Delsarte–Yudin and Cohn–Woo three-point bounds for 47 particles on the sphere S⁴ with the long-range repulsion −r

N = 47 classical particles lie on the unit sphere in ℝ⁵, and r is the chord between two. The energy E sums −r over all 1081 pairs, and E₀ is its minimum.

Bounds are rounded outwards (lower ones down, upper ones up). The percentages that pairs and triples leave or close come from the printed bounds.

With t = x·y = 1 − r²/2, a pair has f(t) = −(2 − 2t)^(1/2). The zonal polynomials of S⁴ are P₁ = t, P₂ = (5t² − 1)/4, P₃ = (7t³ − 3t)/4, P₄ = (21t⁴ − 14t² + 1)/8, P₅ = (33t⁵ − 30t³ + 5t)/8, P₆ = (429t⁶ − 495t⁴ + 135t² − 5)/64, … By the addition theorem, each structure factor S_k = 1 + (2/47) Σ_pairs P_k(t) is a sum of squares. For h = Σ c_k P_k,
E = 1104.5 c₀ − 23.5 h(1) + Σ_pairs (f − h) + 23.5 Σ_(k≥1) c_k S_k,
so E₀ ≥ 1104.5 c₀ − 23.5 h(1) if h ≤ f and c₁, c₂, … ≥ 0.

Where should h touch f? The uniform moments are ⟨t^j⟩ = 0, 1/5, 0, 3/35, 0, 1/21, … If S₁ to S_m vanished, a particle's 46 partners would have Σ t^j = 47⟨t^j⟩ − 1 = −1, 42/5, −1, 106/35, −1, 26/21, … up to j = m. Rule m, the Gauss or Radau quadrature for these sums, puts w partners at each root t of a polynomial. As f's derivatives are nonnegative, its Hermite interpolant there is an h ≤ f. Each has c_k ≥ 0, and proves E₀ ≥ 23.5 Σ w f. The last column is the rule's own 1 + Σ w P_(m+1)(t), which no real configuration can make negative. All entries are calculated from the unrounded t and w.
m | polynomial | t (w) | f(t) | lower bound | S_(m+1)
1 | 46t + 1 | −0.022 (46) | −1.430 | −1545.3 | −10
2 | (t + 1)(225t − 37) | −1 (7.35), 0.164 (38.65) | −2.000, −1.293 | −1519.7 | −11
3 | 205t² + 20t − 37 | −0.476 (21.55), 0.379 (24.45) | −1.718, −1.115 | −1510.58 | −3.7
4 | (t + 1)(259t² − 34t − 37) | −1 (1.98), −0.318 (24.49), 0.449 (19.52) | −2.000, −1.624, −1.050 | −1509.235 | −2.9
5 | 189t³ + 70t² − 61t − 10 | −0.717 (7.76), −0.149 (22.33), 0.496 (15.91) | −1.853, −1.516, −1.004 | −1508.810 | 0.38
At m = 6 the rule needs w = −0.56 at t = −1. Rule 5 has S₇ = 4.0, S₈ = 1.6, S₉ = −1.3, S₁₀ = 0.90, S₁₁ = 1.4. Imposing S_k ≥ 0 up to k = 20 gives −1508.7808.

For an explicit h of degree 5, round the nodes to −0.7, −0.7, −0.1, −0.1, 0.5, 0.5 (doubled where h is tangent). Calculated unrounded and shown to 6 decimals, f's divided differences are
order 0: −1.843909, −1.843909, −1.48324, −1.48324, −1, −1
order 1: 0.542326, 0.601115, 0.6742, 0.805399, 1
order 2: 0.097982, 0.121808, 0.218666, 0.324334
order 3: 0.039709, 0.080715, 0.176114
order 4: 0.034172, 0.079498
order 5: 0.037772
h = −1.843909 + 0.542326(t + 0.7) + 0.097982(t + 0.7)² + 0.039709(t + 0.7)²(t + 0.1) + 0.034172(t + 0.7)²(t + 0.1)² + 0.037772(t + 0.7)²(t + 0.1)²(t − 0.5)
= −1.414249 + 0.706415t + 0.173699t² + 0.093629t³ + 0.075721t⁴ + 0.037772t⁵
= −1.373019 + 0.755535 P₁ + 0.179344 P₂ + 0.073124 P₃ + 0.028846 P₄ + 0.009157 P₅.
Here f − h = (t + 0.7)²(t + 0.1)²(t − 0.5)² f⁽⁶⁾(ξ)/720 ≥ 0, h(1) = −0.327013 and E₀ ≥ −1508.82.

Could real particles follow rule 5? Call its shells A, B, C. The polynomials ℓ_a = Σ ℓ_ak P_k that are 1 on shell a and 0 on the others are 0.183 − 0.503 P₁ + 1.1595 P₂, 0.4248 − 0.6046 P₁ − 2.1825 P₂, 0.3922 + 1.1076 P₁ + 1.023 P₂. Sums of their products would be uniform averages, so a pair in shell c, at t, would carry 47 Σ ℓ_ak ℓ_bk P_k(t)/n_k − ℓ_a(1)δ_bc − ℓ_b(1)δ_ac triangles with the other sides a and b, where n_k = 1, 5, 14 counts harmonics. The table uses the unrounded t and ℓ, and takes each triangle on one of its sides.
ab on c | Gram determinant | count
AA on A | −1.283 | −0.036
AB on A | −0.205 | 0.623
AC on A | 0.235 | 6.174
BB on A | 0.409 | 12.307
BC on A | 0.323 | 9.399
CC on A | −0.359 | 0.338
BB on B | 0.927 | 9.14
BC on B | 0.732 | 7.911
CC on B | 0.413 | 4.733
CC on C | 0.506 | 8.104
The count is negative for AA on A. The count is positive, although a negative determinant forbids the triangle, for AB on A and CC on A.

For three distinct particles x, y, z let u = x·y, v = x·z, p = y·z − uv and q = (1 − u²)(1 − v²). The zonal polynomials of the azimuths about x become Q₀ = 1, Q₁ = p, Q₂ = (4p² − q)/3, Q₃ = 2p³ − pq, Q₄ = (16p⁴ − 12p²q + q²)/5, Q₅ = (16p⁵ − 16p³q + 3pq²)/3, … Averaged over triples, M_k[i, j] = 45⟨u^i v^j Q_k⟩ + ⟨u^(i+j) (1 − u²)^k⟩ is positive semidefinite, by the same addition theorem, and the Gram determinant requires q ≥ p². A semidefinite program adds this up to total degree D, and interval arithmetic verifies its bound.
D | moments | nearest shells t (w) with w > 0.06, uncertified | lower bound | seconds
10 | 66 | −0.77 (5.2), −0.43 (7.4), −0.08 (18.2), 0.5 (15.2) | no gain | 0.6
12 | 101 | −0.76 (5.5), −0.4 (7.8), −0.09 (13.6), −0.05 (3.9), 0.5 (15.2) | −1508.7801 | 1.6
14 | 146 | …, −0.4 (5.7), −0.27 (4.3), −0.06 (15), 0.36 (0.6), 0.51 (14.7) | −1508.7761 | 2.3
16 | 203 | …, −0.39 (7.1), −0.14 (12.3), 0.03 (5.8), 0.32 (0.7), 0.51 (14.5) | −1508.7680 | 9.0
At D = 16 the partners aren't all resolved into sharp shells. Each t is a group's mean, and the rms spread about the means is 0.03.

The best of 1000 numerical descents has, numerically, 24 kinds of site, with t from −0.885 to 0.641. Its verified energy gives −1508.7680 ≤ E₀ ≤ −1508.7069. Random positions average −1482.51, so the correlation energy (the amount that the upper bound saves) is 26.20. Pairs alone leave 0.28% of the correlation energy. Triples close 0% of that at D = 10, 0.9% at D = 12, 6.4% at D = 14 and 17.3% at D = 16, leaving 0.23%.

At D = 16 the gain over pairs (uncertified) falls to 94% without q ≥ p², 94% without M₀, 21% without M₁, 26% without M₂, 24% without M₃, 64% without M₄ and 44% without M₅. These tests don't cover the other constraints. S₁ to S₉ are 0, 0, 0, 0.0018, 0, 0.87, 3.2, 1.2, 0.10 in the relaxed optimum (where 0 means under 10⁻⁴) and 3.7×10⁻¹¹, 3.6×10⁻⁵, 0.00044, 0.0035, 0.026, 1.3, 2.7, 0.89, 0.46 in the trial. On the trial, the certificate's slack comes from M₅ (26%), penalized triangles (24%), M₄ (16%), M₂ (11%), M₃ (11%), M₆ (6%) and smaller terms (6%). No pair's slack can exceed the gap, so interval bounds on it show that a ground state has every r ≥ 0.15.